Two qubits with Heisenberg exchange, and one mode with longitudinal coupling

With Pauli matrices X, Y, Z and an untruncated oscillator a, in units of a's quantum,
H = 0.25(X₁X₂ + Y₁Y₂ + Z₁Z₂) + a†a + 0.6Z₂(a + a†).
Bound the ground energy E from below, by sums of squares and by constraints on the ground state's moments.

Bounds are rounded outwards (lower ones down, upper ones up). Gaps and percentages come from the printed numbers, unless stated otherwise.

H is real and commutes with Z₁Z₂ and X₁X₂(−1)^(a†a). A Ritz state with up to 8 quanta gives E ≤ −0.94761529, which is S ≈ 0.198 below the uncoupled level at −0.750. Dropping the square A†A with A = 0.6Z₂ + a leaves −0.36 + 0.25(X₁X₂ + Y₁Y₂ + Z₁Z₂), so E ≥ −1.1100, a gap of 0.82 S.

Any other squares A†A may be dropped too, if what remains acts on the qubits alone. Letting A combine a, a† and qubit operators of the same symmetry gives −0.9664, closing 88% of that gap. Further terms in A, the best pair first, with the runners-up in brackets:
X₁X₂a and X₁X₂a†: −0.9495, 99% closed (in their place, the pair with Y₁Y₂a would reach about −0.9495 and that with Z₁Z₂a −0.9664).

Pruned and rounded, such a certificate is H = R + Σ Qᵢⱼvᵢ†vⱼ, with Q positive semidefinite and given by its lower triangle:
v = (Z₂, iX₁Y₂, a, a†, X₁X₂a, X₁X₂a†),
Q = [0.329; 0.271, 0.329; 0.235, 0.065, 0.479; 0.065, 0.065, 0, 0.021; −0.065, −0.235, 0.021, 0, 0.479; −0.065, −0.065, 0, −0.021, 0, 0.021].
Expanding reproduces H's terms with oscillators, here up to adjoints:
Z₂a: 0.235 + 0.065 + 0.235 + 0.065 = 0.6
a†a: 0.479 + 0.021 + 0.479 + 0.021 = 1
iX₁Y₂a: −0.065 + 0.065 − 0.065 + 0.065 = 0
X₁X₂a†a: 2·0.021 − 2·0.021 = 0
What remains is R = −0.7 − 0.25(X₁X₂ − Y₁Y₂ − Z₁Z₂), whose lowest eigenvalue gives E ≥ −0.95. This short version closes 99% of the first gap.

Allowing every A that is linear in the oscillator is the same as minimizing ⟨H⟩ over moments of degree 2 with all ⟨A†A⟩ ≥ 0, and gives −0.9495. An eigenstate also has ⟨[H, O]⟩ = 0, which that optimum violates. Of the most violated cases, these four gain most, with shares from unrounded bounds:
[H, Z₂a] = −0.6 − Z₂a − 0.5i(X₁Y₂a − Y₁X₂a) has the mean 0.011. Imposed alone, it closes 4.5% of what is left.
[H, Z₁a] = −0.6Z₁Z₂ − Z₁a + 0.5i(X₁Y₂a − Y₁X₂a) has the mean −0.011. Imposed alone, it closes 4.5% of what is left.
[H, iX₁Y₂a] = 0.6X₁X₂ + 0.5(Z₁a − Z₂a) − iX₁Y₂a + 1.2(X₁X₂a² + X₁X₂a†a) has the mean −0.011. Imposed alone, it closes 1.2% of what is left.
[H, iY₁X₂a] = −0.6Y₁Y₂ − 0.5(Z₁a − Z₂a) − iY₁X₂a − 1.2(Y₁Y₂a² + Y₁Y₂a†a) has the mean 0.011. Imposed alone, it closes 1.2% of what is left.
A ground state has ⟨O†[H, O]⟩ ≥ 0 as well, since O cannot lower its energy. One case limits the fourth moment:
O = a²: ⟨1.2Z₂a†²a + 2a†²a²⟩ ≤ 0.

In the table O runs over the products whose commutator fits the degree, and ⟨Oᵢ†[H, Oⱼ]⟩ is a positive matrix.
constraints | moments | lower bound | gap/S | time
degree 2: squares | 15 | −0.9495 | 0.0095 | 9 ms
and [H, O] | 15 | −0.9489 | 0.0065 | 10 ms
and O†[H, O] | 15 | −0.9489 | 0.0065 | 40 ms
degree 4: squares alone | 35 | −0.9495 | 0.0095 | 30 ms
and O†[H, O] for O = a² | 35 | −0.947627 | 5.9e-5 | 20 ms
and [H, O] | 35 | −0.9476238 | 4.3e-5 | 30 ms
and O†[H, O] | 35 | −0.94761533* | 2.0e-7 | 60 ms
*Proved, but the solver was too inaccurate to tell whether these constraints give more.
Squares of degree 4 alone gain nothing, as their quartic terms cannot cancel. The solver's residuals are bounded with the ground state's ‖aᵏψ‖ ≤ 0.6ᵏ, which follows from taking those powers for O. Maximizing ⟨H⟩ under the last row's constraints gives E ≤ −0.9476152 with no trial state.

With ⟨H⟩ held below the Ritz bound, the sixth row encloses these moments of the equal mixture of ground states:
moment | first row's optimum (uncertified) | proved
⟨X₁X₂⟩ | −0.802 | [−0.8055, −0.8054]
⟨Y₁Y₂⟩ | −0.802 | [−0.8055, −0.8054]
⟨Z₁Z₂⟩ | −1.000 | [−1.0000, −0.9999]
⟨Z₂a⟩ | −0.370 | [−0.3610, −0.3609]
⟨a²⟩ | 0.222 | [0.2165, 0.2166]
⟨a†a⟩ | 0.146 | [0.1382, 0.1383]